Two-sided bounds on the ionization energies of H₂CBH

H₂CBH is planar (yz), with C–B–H′ in that order along the twofold axis z. It has C–H = 1.10 Å, C–B = 1.38 Å, B–H′ = 1.19 Å and ∠HCB = 122°. Ĥ is the Coulomb Hamiltonian of 8 electrons (6 more are frozen) in 9 orbitals: 4a₁² 1b₂² 5a₁² 1b₁² of Hartree–Fock (RHF) in cc-pVDZ, and the lowest 5 of the 6 virtual combinations closest to the STO-3G space. Its rounded integrals define a finite-basis problem, not the continuum one. Energies are in eV, with totals counted from E(RHF) = −64.227 Eh. The Fock levels are 4a₁ −17.43 (41% on B), 1b₂ −15.22 (51% on C), 5a₁ −14.92 (38% on C), 1b₁ −8.97 (58% on C), 2b₂ 5.32 (89% on B), 2b₁ 8.68 (58% on B), 6a₁ 13.74 (48% on B), 7a₁ 17.52 (49% on H) and 3b₂ 19.80 (49% on C). Percentages are uncertified weights of orbitals on sets of like atoms and, below, of vectors in excitations i → a of the RHF determinant (only the largest are listed).

ψ is the lowest of 1408 ¹A₁ states (in C₂v). Bound the vertical ionization energies I₁ ≤ I₂ ≤ …, counted within each symmetry, to ²B₁, ²A₁ and ²B₂ states of H₂CBH⁺ in the same orbitals, with trial spaces of up to n + 1 holes and n particles (1h, 2h1p, …) and sharp floors under higher levels. Bounds are rounded outwards. Widths are taken from the printed bounds; other table entries, intermediate steps and diagnostics use unrounded values.

As exceptions, the intervals for I + ε and comparisons between bounds come from the printed numbers. In the tables, the Ritz value θ₁ is an upper bound, and so is rounded up.

A converged Temple bound fixes ψ's energy at −1.8093. Counted from there, Ritz values θ_j are upper bounds on I_j. Let W be the Gram matrix of their residuals, with W₁₁ = σ₁². Let β_m be level m + 1, rounded down after an untimed diagonalization and proved by a Cholesky factorization, so that I_(m+1) ≥ β_m. If θ_m < β_m, the eigenvalues of the m×m matrix θ_j δ_jk − W_jk/√((β_m − θ_j)(β_m − θ_k)) are lower bounds on I₁ to I_m (Lehmann; Temple for m = 1).

²B₁ has 1496 states, beginning with 94% 1b₁ hole, 87% 1b₁² → 2b₁, 81% 1b₂ 1b₁ → 2b₂ and 78% 1b₂ 1b₁ → 2b₂, and β₁ = 17.53, β₂ = 20.09 and β₃ = 21.24. The bare 1b₁ hole has θ = 8.966 + 1.809, and 27% of its variance is from 2h1p terms; its largest part is 12% 1b₂ 1b₁ → 3b₂. At 4h3p, θ₁ = 8.993, θ₂ = 17.572, W₁₁ = 1.243, W₂₂ = 2.563 and |W₁₂| = 0.01724. Temple gives I₁ ≥ 8.993 − 1.243/(17.53 − 8.993) ≈ 8.84. For m = 2 the diagonal is 8.993 − 1.243/11.097 = 8.88 and 17.572 − 2.563/2.518 = 16.55, and the coupling 0.01724/√(11.097×2.518) = 0.00326, so I₁ ≥ 8.88 and I₂ ≥ 16.55.
space | size | ms | θ₁ | σ₁ | I₁ ≥ (m = 1) | I₁ ≥ (m = 2) | I₁ ≥ (m = 3) | I₂ without β₁
1h | 1 | 3 | 10.78 | 8.31 | 0.54 | – | – | –
2h1p | 19 | 6 | 10.04 | 6.64 | 4.15 | −38.50 | – | [5.65, 19.09]
3h2p | 152 | 10 | 9.05 | 2.11 | 8.52 | −1.63 | −22.27 | [8.72, 18.35]
4h3p | 540 | 28 | 9.00 | 1.11 | 8.84 | 8.88 | 8.89 | [16.55, 17.58]
5h4p | 1061 | 160 | 8.9777 | 0.238 | 8.9710 | 8.9725 | 8.9730 | [17.33, 17.55]
6h5p | 1395 | 340 | 8.9772 | 0.0789 | 8.9764 | 8.9765 | 8.9766 | [17.5309, 17.5359]
At 4h3p, m = 3 is 1.5 times as tight as Temple. At 3h2p, m = 3 is 59 times looser than Temple.

²A₁ has 1552 states, beginning with 90% 5a₁ hole, 86% 4a₁ hole, 87% 5a₁ 1b₁ → 2b₁ and 37% 1b₂ 5a₁ → 2b₂, and β₁ = 16.53, β₂ = 20.54 and β₃ = 22.99. The bare 5a₁ hole has θ = 14.924 + 1.809, and 33% of its variance is from 2h1p terms; its largest part is 13% 5a₁ 1b₁² → 2b₁². At 3h2p, Temple gives I₁ ≥ 14.264 − 2.654²/(16.53 − 14.264) ≈ 11.15.
space | size | ms | θ₁ | σ₁ | I₁ ≥ (m = 1) | I₁ ≥ (m = 2) | I₁ ≥ (m = 3) | I₂ without β₁
1h | 2 | 6 | 16.74 | 9.10 | – | −36.80 | – | [−5.02, 19.25]
2h1p | 26 | 7 | 15.53 | 6.98 | −32.74 | −0.09 | −40.65 | [7.65, 17.80]
3h2p | 166 | 9 | 14.27 | 2.65 | 11.15 | 13.14 | 2.85 | [14.81, 16.68]
4h3p | 562 | 33 | 14.18 | 1.55 | 13.15 | 13.79 | 13.90 | [16.24, 16.57]
5h4p | 1096 | 170 | 14.144 | 0.334 | 14.097 | 14.126 | 14.131 | [16.516, 16.534]
6h5p | 1440 | 380 | 14.1430 | 0.134 | 14.1353 | 14.1401 | 14.1408 | [16.5307, 16.5329]
At 4h3p, m = 3 is 3.7 times as tight as Temple. At 3h2p, m = 3 is 3.7 times looser than Temple.

²B₂ has 1528 states, beginning with 51% 1b₁² → 2b₂, 50% 1b₂ hole, 95% 1b₂ 1b₁ → 2b₁ and 69% 5a₁² → 2b₂, and β₁ = 14.87, β₂ = 22.26 and β₃ = 23.08. The bare 1b₂ hole has θ = 15.217 + 1.809, and 37% of its variance is from 2h1p terms; its largest part is 17% 1b₂ 1b₁ → 2b₁. At 4h3p, Temple gives I₁ ≥ 14.716 − 1.457²/(14.87 − 14.716) > 0.91.
space | size | ms | θ₁ | σ₁ | I₁ ≥ (m = 1) | I₁ ≥ (m = 2) | I₁ ≥ (m = 3) | I₂ without β₁
1h | 1 | 3 | 17.03 | 8.51 | – | – | – | –
2h1p | 23 | 7 | 15.70 | 5.74 | – | 2.66 | – | [10.72, 16.85]
3h2p | 160 | 9 | 14.88 | 2.58 | – | 10.86 | −57.01 | [14.06, 15.52]
4h3p | 552 | 32 | 14.72 | 1.46 | 0.91 | 14.33 | 14.37 | [14.70, 14.91]
5h4p | 1081 | 170 | 14.690 | 0.600 | 12.693 | 14.634 | 14.640 | [14.840, 14.879]
6h5p | 1419 | 410 | 14.6855 | 0.119 | 14.6082 | 14.6835 | 14.6837 | [14.8724, 14.8742]
At 6h5p, m = 3 is 43 times as tight as Temple.

The best bounds, including those from β, compare with Koopmans' theorem (ε is the Fock level, as rounded) as follows, for the distinct tabulated levels enclosed to within 2 eV:
state | largest part | I | width/I | Koopmans' −ε | I + ε
1 ²B₁ | 94% 1b₁ hole | [8.9766, 8.9772] | 0.0067% | 8.97 | [0.0066, 0.0072]
1 ²A₁ | 90% 5a₁ hole | [14.1408, 14.1430] | 0.016% | 14.92 | [−0.7792, −0.7770]
1 ²B₂ | 51% 1b₁² → 2b₂ | [14.6837, 14.6855] | 0.012% | – | –
2 ²B₂ | 50% 1b₂ hole | [14.8724, 14.8742] | 0.012% | – | –
2 ²A₁ | 86% 4a₁ hole | [16.5307, 16.5329] | 0.013% | 17.43 | [−0.8993, −0.8971]
2 ²B₁ | 87% 1b₁² → 2b₁ | [17.5309, 17.5359] | 0.029% | – | –